Choosing operators to bound an electron attachment energy: 4 electrons in 4 orbitals of V(OH)₄⁻

V(OH)₄⁻, tetrahedral at the metal. Bond lengths in Å: O2–H3 0.96. We keep 4 electrons in 4 localized RHF/def2-SVP orbitals, and freeze the other 56. Filled in the mean field: 1 = σ(O2–H3), 2 = px(O2). Empty: 3 = dxy(V), 4 = σ*(O2–H3).

Let a_p and b_p remove an up and a down electron from orbital p, and E_pq = a_p†a_q + b_p†b_q. Then H = Σ h_pq E_pq + ½ Σ (pq|rs) (E_pq E_rs − δ_qr E_ps) is defined by these rounded integrals, with h_pq = h_qp and (pq|rs) = (qp|rs) = (rs|pq). Any others are set to zero. That can drop small repulsion integrals, apart from their mean field, which we add to h. With that and the rounding, this H is only a model of the active space. Energies are in millihartree.
h11 = −2709, h22 = −2131, h33 = −637, h44 = −1521, h14 = −381, h23 = 180
(11|11) = 829, (11|22) = 609, (11|33) = 240, (11|44) = 714, (22|22) = 701, (22|33) = 287, (22|44) = 546, (33|33) = 657, (33|44) = 229, (44|44) = 686
(12|12) = 53, (13|13) = 2, (14|14) = 182, (23|23) = 18, (24|24) = 24
(11|14) = 92, (11|23) = −62, (22|14) = 159, (22|23) = −66, (33|14) = 34, (33|23) = 44, (44|14) = 39, (44|23) = −53
(12|13) = −10, (12|24) = 28, (12|34) = −6, (13|24) = −5, (14|23) = −24, (24|34) = −5

Let E₁ be the lowest energy of this finite-basis H for 4 electrons with total spin 0 (sector 1), and E₂ that for 5 electrons with total spin 1/2 (sector 2), in the same orbitals. To bound E₂ − E₁ we need both energies from both sides. ⟨H⟩ is linear in the moments γ_pq = ⟨E_pq⟩ and Γ(pq|rs) = ⟨E_pq E_rs⟩ − δ_qr γ_ps, the spin-free one- and two-electron reduced density matrices (RDMs). As H is real, we can take the state to be real, with γ_pq = γ_qp and Γ(pq|rs) = Γ(rs|pq) = Γ(qp|sr). Minimizing ⟨H⟩ over all values of the moments that meet a chosen set of necessary conditions is a semidefinite program, and gives a lower bound (the variational 2-RDM method, or bootstrap).

Our operators are the excitations E_pq, the triplet excitations M_pq = √6 b_p†a_q, the singlet pairs S_pq = b_q a_p + b_p a_q, the triplet pairs T_pq = √6 a_q a_p, the hole pairs S† and T†, and c_p = √2 a_p and c†. The square roots only clear fractions. Averaging a state over all directions of its spin leaves γ and Γ unchanged, so we always do so, for trial states too. Then γ and Γ determine the averages of our operators' products. Normal ordering gives
⟨E_pq†E_rs⟩ = δ_pr γ_qs + Γ(qp|rs)
⟨M_pq†M_rs⟩ = 3δ_pr γ_qs − Γ(qp|rs) − 2Γ(qs|rp)
⟨S_pq†S_rs⟩ = Γ(pr|qs) + Γ(ps|qr)
⟨T_pq†T_rs⟩ = Γ(pr|qs) − Γ(ps|qr)
For holes, add 2δ_pq w_rs + 2δ_rs w_pq − δ_ps w_rq − δ_rq w_ps to each Γ(pq|rs), where w = δ − γ.

The N-representability conditions that we impose are:
- Sum rules, two for the number of electrons and one for the total spin: in sector 1, Σ γ_pp = 4, Σ_r Γ(pq|rr) = 3γ_pq and Σ_r Γ(pr|rq) = 0, and in sector 2, Σ γ_pp = 5, Σ_r Γ(pq|rr) = 4γ_pq and Σ Γ(pq|qp) = −4.
- Box bounds: 0 ≤ γ_pp ≤ 2, 0 ≤ Γ(pp|qq) ≤ 4, and any other γ is within ±1 and Γ within ±2.
- ⟨A†A⟩ ≥ 0 for each single operator A above.
- The square O†O has ⟨O†O⟩ ≥ 0 for every real combination O of the operators in a chosen basis, so that their moment matrix ⟨A†B⟩ is positive semidefinite. It has a block for each type of operator, and the constant 1 counts as type E. Complete blocks give the P (S, T), Q (S†, T†) and G (E, M) conditions.

This H is small enough to diagonalize, so we do that first. To make a trial state for each sector, we take the main kets of its exact lowest state, and optimize and round their amplitudes. Each trial state, which we don't normalize, gives an upper bound. In its kets, pq creates the singlet pair a_p†b_q† + a_q†b_p†, pp creates a_p†b_p†, and a lone p creates a_p†.
ψ₁ = 500|11 22⟩ − 44|22 44⟩ − 7|11 44⟩ − 6|11 33⟩ + 5|11 23⟩ + 5|14 23⟩ − 2|12 34⟩ − 2|14 22⟩
Its energy is U₁ ≈ −5837.707, and its correlation energy, counted from its first ket, is 17.7. The orbitals hold 1.98, 2.00, 0.00 and 0.02 electrons.

ψ₂ = 200|11 22 3⟩ − 18|22 44 3⟩ + 11|11 33 2⟩ − 7|14 22 3⟩ − 3|11 44 3⟩ − 2|14 33 2⟩
Its energy is U₂ ≈ −5444.769, and its correlation energy, counted from the determinant of its most occupied natural orbitals, is 17.3. The orbitals hold 1.98, 2.00, 1.00 and 0.02 electrons. We also solve each sector with complete blocks beforehand, and use those bounds and the exact energies to decide when to stop.

Each sector's gap is its U minus its lower bound, a gain is a rise of that bound, and the window on E₂ − E₁ is the sum of the two gaps. We use one basis for both sectors. We start with these operators in the basis:
Complete blocks: S†
The bounds are then −6419 and −6087.

At each step we look for single operators or groups of up to three that would rule out either sector's minimizer, and shortlist them by cheap estimates that use the trial states. We try each candidate by solving both sectors again, and keep the one that narrows the window most per operator. Those that we show or work through are picked afterwards: the winner, the best for each sector alone, and a sample that favours the better ones. We give each with the lowest eigenvalue that its block would have at each sector's minimizer. It can gain only where that is negative. Choices are made before rounding, and ties or very near ties are broken arbitrarily. Gains, losses and computed bounds follow from the rounded gaps, so a very small gain or loss shows as zero. Moments, matrix entries, weights and other diagnostics are each rounded from unrounded values, so they can disagree in the last digits, or show as zero when small. Numbers are computed in floating point unless they are called proved. Proved bounds are rounded outwards, and their differences come from the printed numbers. By the minimizer we mean the optimal moments, taken near their analytic centre if they aren't unique.

The dual solution is a certificate: it writes ⟨H⟩ as the bound plus nonnegative terms, such as weighted squares. A term's slack is its value in ψ, so the slacks add up to the gap and show where the bound, or ψ, falls short. In a tight certificate, an operator's square can therefore have a large weight only if the operator nearly annihilates ψ. A certificate's split into squares isn't unique, so squares that we quote in different places can come from different splits.

Step 1. The gaps are 581 and 642. We try 16 candidates, and show 7.
The minimizer in sector 2 has Γ(12|24) = 2 (0.06 in ψ₂; coefficient 56 in ⟨H⟩, counting every term with this moment) and Γ(14|22) = −1.86 (−0.13 in ψ₂; coefficient 318 in ⟨H⟩). For A = T12† and B = T24†,
⟨A†A⟩ = 6 − 3γ11 − 3γ22 + Γ(11|22) − Γ(12|21) = 0
⟨A†B⟩ = 3γ14 + Γ(12|24) − Γ(14|22) = 4.28, ⟨B†B⟩ = 6 − 3γ22 − 3γ44 + Γ(22|44) − Γ(24|42) = 0
So O = A − B has ⟨O†O⟩ = −8.6, against 0.01 in ψ₂.
add | eigenvalue in sector 1 | in sector 2 | gain in sector 1 | in sector 2
E14, E23, E33 | −2.9 | −3.1 | 459 | 403
E14, E33 | −2.0 | −1.5 | 364 | 262
T13, T34 | −3.9 | −2.5 | 379 | 274
T12†, T13†, T24† | −7.7 | −8.2 | 463 | 407
T12†, T24† | −3.9 | −4.3 | 379 | 319
T13†, T34† | −2.0 | −2.2 | 251 | 61
T14†, T23† | −4.0 | −4.0 | 4 | 4
We keep T12† and T24†. Since T24† puts an electron into the nearly full px(O2), it nearly annihilates ψ₁, and its square averages to only 0.0026 there. The new certificate in sector 1 has T24† in the square of T12† − 0.55 T24†, with weight 88, and its cross terms with T24† supply 97 of the coefficient 318 of Γ(14|22) in ⟨H⟩.

Step 2. The gaps are 201.6 and 323. We try 10 candidates, and show 6.
Sector 1. Slack in each block or other part of the certificate, leaving out any that rounds to zero: box bounds 168, single operators 4, S† 30.
Sector 1. Terms with most slack, taking at most one from each block: 36(2 − Γ(14|32)) has 72; 24(2 − Γ(14|23)) has 47; 14(2 + Γ(13|24)) has 28.
The minimizer in sector 2 has γ23 = −1 (−0.05 in ψ₂; coefficient 360 in ⟨H⟩) and Γ(12|31) = −1.00 (0.05 in ψ₂; coefficient −20 in ⟨H⟩). For A = T12† and B = T13†,
⟨A†A⟩ = 6 − 3γ11 − 3γ22 + Γ(11|22) − Γ(12|21) = 0
⟨A†B⟩ = −3γ23 + Γ(11|23) − Γ(12|31) = 4.00, ⟨B†B⟩ = 6 − 3γ11 − 3γ33 + Γ(11|33) − Γ(13|31) = 0
So O = A − B has ⟨O†O⟩ = −8.0, against 0.03 in ψ₂.
add | eigenvalue 1 | eigenvalue 2 | gain 1 | gain 2
E14, E23 | −1.9 | −2.0 | 69.6 | 72
E14, E23, E32 | −2.5 | −2.6 | 138.1 | 144
M21, M24, M34 | −2.2 | −3.6 | 79.6 | 116
T24, T34 | −3.5 | −3.0 | 13.8 | 12
T13† | −5.2 | −5.7 | 83.7 | 88
T34† | −3.1 | −2.8 | 74.4 | 73
We keep T13†, which puts a triplet pair into σ(O2–H3) and dxy(V). Since T13† puts an electron into the nearly full σ(O2–H3), it nearly annihilates ψ₂, and its square averages to only 0.028 there. The new certificate in sector 2 has T13† in the square of T24† + 0.32 T13† − 0.22 T12†, with weight 28, and its cross terms with T13† supply −18 of the coefficient −48 of Γ(14|32) in ⟨H⟩.

Step 3. The gaps are 117.9 and 234.8. We try 8 candidates, and show 7.
Sector 1. Terms with most slack: 22(2 − Γ(14|23)) has 43; 16(2 + Γ(13|24)) has 31.
Sector 1. The off-diagonal moments that lower the minimizer's energy most, relative to ψ₁, are Γ(14|23) = 2 (0.05 in ψ₁; coefficient −48 in ⟨H⟩), Γ(14|22) = −0.25 (−0.01 in ψ₁; coefficient 318 in ⟨H⟩), Γ(23|44) = 0.29 (0.00 in ψ₁; coefficient −106 in ⟨H⟩) and Γ(23|33) = −0.29 (0.00 in ψ₁; coefficient 88 in ⟨H⟩).
The minimizer in sector 1 has Γ(13|24) = −2 (−0.01 in ψ₁; coefficient −10 in ⟨H⟩), Γ(14|23) = 2 (0.05 in ψ₁; coefficient −48 in ⟨H⟩), Γ(11|22) = 3.78, Γ(12|21) = −1.91, Γ(33|44) = 0.05 and Γ(34|43) = −0.01. For O = T34 + 0.5 T12,
⟨O†O⟩ = [Γ(33|44) − Γ(34|43)] + 0.25[Γ(11|22) − Γ(12|21)] + [Γ(13|24) − Γ(14|23)] = 0.06 + 1.42 − 4.00 = −2.52, against 1.4 in ψ₁.
add | eigenvalue 1 | eigenvalue 2 | gain 1 | gain 2
E14, E32 | −1.2 | −1.6 | 65.3 | 71.9
E14, E32, E33 | −1.3 | −2.1 | 69.0 | 112.9
E31, E34 | 0.018 | −1.4 | 0.0 | 68.0
M13, M42 | −0.61 | −0.60 | 42.3 | 49.4
T12, T34 | −2.0 | −2.0 | 63.7 | 62.6
T14†, T23† | −4.0 | −4.0 | 4.0 | 4.0
T34† | −2.0 | −5.5 | 70.2 | 218.5
We keep T34†, which puts a triplet pair into dxy(V) and σ*(O2–H3).

Step 4. The gaps are 47.7 and 16.33. We try 18 candidates, and show 7.
Sector 1. Slack by part: box bounds 4.4, single operators 4.0, S† 33.4, T† 5.9.
Sector 1. Terms with most slack: the square of S24† + 0.37 S12† − 0.24 S34† + … with weight 126 has 15; the square of T12† − 0.31 T24† + 0.23 T13† + 0.1 T34† with weight 93 has 5.
The minimizer in sector 1 has Γ(23|33) = −0.28 (0.00 in ψ₁; coefficient 88 in ⟨H⟩), Γ(22|33) = 0.06, Γ(23|32) = 0.06 and Γ(33|33) = 0. For O = S33 + 0.9 S23,
⟨O†O⟩ = 2Γ(33|33) + 0.81[Γ(22|33) + Γ(23|32)] + 3.6Γ(23|33) = 0.00 + 0.10 − 1.01 = −0.91, against 0.001 in ψ₁.
add | eigenvalue 1 | eigenvalue 2 | gain 1 | gain 2
E13, E24 | −2.0 | −2.0 | 3.9 | 3.98
E23, E33 | −0.17 | 0.0018 | 22.7 | 0.00
M11, M41 | −0.015 | −0.035 | 1.4 | 5.46
M12, M34 | −2.0 | −2.0 | 4.0 | 3.95
M23, M44 | −0.68 | 0.024 | 26.1 | 0.00
M34, M43 | −2.9 | 0.0063 | 0.0 | 0.00
S23, S33 | −0.50 | −0.041 | 30.5 | 2.82
We keep S23 and S33. The new certificate in sector 1 has S23 in the square of S33 + 0.43 S23, with weight 108.

Step 5. The gaps are 17.15 and 13.51. We try 10 candidates, and show 7.
Sector 1. Slack by part: box bounds 4.0, single operators 3.1, S 0.1, S† 5.4, T† 4.6.
Sector 1. Terms with most slack: the square of T12† − 0.1 T24† + 0.09 T34† + … with weight 106 has 4.3; 2.0(2 − Γ(12|43)) has 4.0; the square of M34 with weight 54 has 2.6.
The minimizer in sector 1 has Γ(23|23) = −0.146 (−0.02 in ψ₁; coefficient 18 in ⟨H⟩), Γ(22|22) = 1.97 and Γ(33|33) = 0.0025. For O = S33 + 0.1 S22,
⟨O†O⟩ = 2Γ(33|33) + 0.02Γ(22|22) + 0.4Γ(23|23) = 0.0050 + 0.0394 − 0.0584 = −0.0140, against 0.031 in ψ₁.
add | eigenvalue 1 | eigenvalue 2 | gain 1 | gain 2
M12, M34 | −2.0 | −1.9 | 4.00 | 3.90
M13, M24 | −1.9 | −2.0 | 3.90 | 3.97
M34, M43 | −4.7 | 0.027 | 0.65 | 0.00
S22 | −0.017 | −0.000031 | 0.78 | 0.00
S44 | −3.1 | −0.000017 | 1.39 | 0.00
T14, T23 | −4.0 | −2.8 | 4.00 | 3.84
T14†, T23† | −4.0 | −4.0 | 4.00 | 4.00
We keep T14† and T23†.

Step 6. The gaps are 13.15 and 9.51. We try 12 candidates, and show 8.
The minimizer in sector 2 has Γ(14|44) = −0.047 (0.01 in ψ₂; coefficient 78 in ⟨H⟩), Γ(11|11) = 1.97, Γ(11|14) = −0.15, Γ(11|44) = 0.01, Γ(14|14) = −0.23, Γ(14|41) = 0.00 and Γ(44|44) = 0.01. For O = S14 + S44 + 0.2 S11,
⟨O†O⟩ = [Γ(11|44) + Γ(14|41)] + 2Γ(44|44) + 0.08Γ(11|11) + 4Γ(14|44) + 0.8Γ(11|14) + 0.8Γ(14|14) = 0.01 + 0.02 + 0.16 − 0.19 − 0.12 − 0.18 = −0.30, against 0.024 in ψ₂.
add | eigenvalue 1 | eigenvalue 2 | gain 1 | gain 2
E14, E32 | −0.042 | 0.023 | 2.85 | 0.00
E14, E32, E41 | −0.063 | −0.0031 | 7.28 | 0.06
E23, E41 | −0.030 | 0.0021 | 2.01 | 0.00
M11, M41 | −0.0055 | −0.033 | 0.44 | 4.48
M34, M43 | −4.7 | 0.027 | 0.65 | 0.00
S11, S14 | −0.047 | −0.011 | 0.89 | 0.72
S11, S14, S44 | −3.1 | −0.14 | 2.33 | 6.56
S22 | −0.017 | −0.000031 | 0.78 | 0.00
We keep S11, S14 and S44. To see why S44 and S11 go together, note that S44|22 44 3⟩ = S11|11 22 3⟩. These kets have amplitudes −18 and 200 in ψ₂, so they cancel in S44 + 0.09 S11. Its square averages to 0.0010 in ψ₂, against 0.033 for S44 alone. The new certificate in sector 2 has S11 in the square of S44 + 0.12 S14 + 0.1 S11 + …, with weight 169, and its cross terms with S11 supply 65 of the coefficient 182 of Γ(14|14) in ⟨H⟩.

Step 7. The gaps are 10.82 and 2.945. We try 9 candidates, and show 7.
Sector 1. Slack by part: single operators 2.3, S 0.3, S† 3.0, T† 5.2.
Sector 1. Terms with most slack: the square of T12† + 0.1 T34† + 0.08 T24† + 0.04 T13† with weight 93 has 4.8; the square of S12† + 0.18 S24† − 0.08 S34† + … with weight 173 has 1.6; the square of S24 with weight 96 has 1.5.
Sector 2. Terms with most slack: the square of M11 with weight 98 has 0.8; the square of S14† − 0.53 S22† + 0.08 S23† − 0.06 S44† + … with weight 208 has 0.6; the square of T12† − 0.05 T13† + 0.03 T34† + 0.03 T24† with weight 186 has 0.44.
The minimizer in sector 2 has Γ(11|14) = −0.097 (−0.070 in ψ₂; coefficient 184 in ⟨H⟩). For A = M11 and B = M14,
⟨A†A⟩ = 3γ11 − 3Γ(11|11) = 0
⟨A†B⟩ = 3γ14 − 3Γ(11|14) = 0.026, ⟨B†B⟩ = 3γ44 − 2Γ(11|44) − Γ(14|41) = 0.03
So O = A − 0.5B has ⟨O†O⟩ = −0.019, against 0.0012 in ψ₂.
add | eigenvalue 1 | eigenvalue 2 | gain 1 | gain 2
E14, E32, E41 | −0.071 | −0.0013 | 8.78 | 0.013
E23, E41 | −0.028 | 0.0007 | 1.42 | 0.000
M11, M14 | −0.00047 | −0.014 | 0.03 | 1.301
M11, M41 | −0.00047 | −0.014 | 0.03 | 1.302
M12, M21 | −0.013 | 0.0048 | 0.29 | 0.000
M14, M41 | −0.00047 | −0.014 | 0.03 | 1.297
S22 | −0.012 | −0.0059 | 0.87 | 0.478
We keep E14, E32 and E41.

Step 8. The gaps are 2.041 and 2.932. We try 15 candidates, and show 6.
Sector 1. Slack by part: single operators 0.08, E 0.29, S 0.15, S† 1.08, T† 0.44.
Sector 1. Terms with most slack: the square of S22† − 0.54 S14† + 0.06 S44† + 0.04 S11† + … with weight 91 has 0.7; the square of T24† − 0.64 T12† + 0.27 T13† + … with weight 39 has 0.38.
The minimizer in sector 2 has Γ(11|14) = −0.099 (−0.070 in ψ₂; coefficient 184 in ⟨H⟩). For A = M11 and B = M14,
⟨A†A⟩ = 3γ11 − 3Γ(11|11) = 0
⟨A†B⟩ = 3γ14 − 3Γ(11|14) = 0.027, ⟨B†B⟩ = 3γ44 − 2Γ(11|44) − Γ(14|41) = 0.034
So O = A − 0.6B has ⟨O†O⟩ = −0.020, against 0.0027 in ψ₂.
add | eigenvalue 1 | eigenvalue 2 | gain 1 | gain 2
E11 | −0.0024 | −0.0091 | 0.414 | 2.071
E12, E21, E34 | −0.0034 | −0.0012 | 0.126 | 0.028
E22 | −0.0026 | −0.0089 | 0.436 | 1.996
E33 | −0.0017 | −0.0088 | 0.271 | 2.017
M11, M14 | 0.0023 | −0.015 | 0.000 | 1.308
S22 | −0.011 | −0.0060 | 0.587 | 0.483
We keep E11, which counts the electrons in σ(O2–H3). The new certificate in sector 2 has E11 in the square of E14 + 0.09 E41 + 0.03 E11 + …, with weight 572, and its cross terms with E11 supply 42 of the coefficient 184 of Γ(11|14) in ⟨H⟩.

Step 9. The gaps are 1.627 and 0.861. We try 13 candidates, and show 9.
Sector 2. Slack by part: single operators 0.07, E 0.06, S 0.13, S† 0.49, T† 0.11.
Sector 2. Terms with most slack: the square of S22† − 0.2 S23† + 0.1 S11† + 0.1 S14† + … with weight 149 has 0.25; the square of S44 + 0.09 S11 + 0.05 S33 + … with weight 93 has 0.11.
The minimizer in sector 1 has Γ(14|33) = 0.004 (0.000 in ψ₁; coefficient 68 in ⟨H⟩). For A = E14, B = E33 and C = E41,
⟨A†A⟩ = γ44 + Γ(14|41) = 0.0179
⟨A†B⟩ = Γ(14|33) = 0.0042, ⟨B†B⟩ = γ33 + Γ(33|33) = 0.0053
⟨A†C⟩ = Γ(14|14) = −0.1757, ⟨B†C⟩ = Γ(14|33) = 0.004, ⟨C†C⟩ = γ11 + Γ(14|41) = 1.98
So O = A − 0.7B + 0.1C has ⟨O†O⟩ = −0.0013, against 0.0015 in ψ₁.
add | eigenvalue 1 | eigenvalue 2 | gain 1 | gain 2
1 | 0 | −0.000041 | 0.000 | 0.023
E23 | −0.019 | −0.0026 | 0.484 | 0.158
E24, E34 | −0.0026 | −0.014 | 0.101 | 0.049
E33 | −0.0020 | −0.000014 | 0.331 | 0.006
E44 | 0 | −0.000044 | 0.000 | 0.023
M14, M23, M41 | −0.0067 | −0.0056 | 0.041 | 0.069
M14, M23, M44 | −0.0015 | −0.024 | 0.004 | 0.037
M24, M42 | 0.0007 | −0.0047 | 0.000 | 0.153
S22 | −0.011 | −0.0045 | 0.593 | 0.292
We keep S22, which takes a singlet pair from px(O2). The new certificate in sector 1 has S22 in the square of S44 + 0.88 S33 + 0.25 S23 + 0.04 S22 + …, with weight 58, and its cross terms with S22 supply 9.1 of the coefficient 24 of Γ(24|24) in ⟨H⟩.

With 16 operators added, the gaps are 1.034 and 0.569. We stop here to keep the program small. Complete blocks would leave 0.101 and 0.216.

The sum-of-squares certificate for the conditions that we chose, rounded to rational numbers and verified in exact arithmetic, proves E₁ ≥ −5838.742. These are some of its main squares:
weight | operator | slack
571 | E14 + 0.09 E41 − 0.03 E32 + … | 0.13
128 | S11† + 0.21 S14† + 0.1 S22† + 0.09 S44† + … | 0.01
110 | S22† + 0.1 S14† − 0.04 S23† + … | 0.09
97 | S44 + 0.09 S11 + … | 0.04
Note that E14|22 44⟩ = E41|11 22⟩. These kets have amplitudes −44 and 500 in ψ₁, so they cancel in E14 + 0.088 E41. Its square averages to 0.0012 in ψ₁, against 0.017 for E14 alone.

The sum-of-squares certificate for the conditions that we chose, rounded to rational numbers and verified in exact arithmetic, proves E₂ ≥ −5445.338. These are some of its main squares:
weight | operator | slack
453 | E14 + 0.09 E41 + 0.03 E11 + … | 0.07
172 | T24† − 0.05 T34† + 0.03 T13† | 0.07
157 | S11† + 0.13 S14† + 0.09 S44† + 0.08 S22† + … | 0.02
123 | S44 + 0.09 S11 + 0.04 S14 + … | 0.04
Note that E14|22 44 3⟩ = E41|11 22 3⟩. These kets have amplitudes −18 and 200 in ψ₂, so they cancel in E14 + 0.09 E41. Its square averages to 0.0053 in ψ₂, against 0.021 for E14 alone.

With the trial states, we have proved −5838.742 ≤ E₁ ≤ −5837.706 and −5445.338 ≤ E₂ ≤ −5444.768, and so 392.368 ≤ E₂ − E₁ ≤ 393.974. In particular, sector 1 is the lower. This holds for this rounded H, and is not a bound for the real molecule. Our earlier diagonalization gave E₂ − E₁ ≈ 392.829.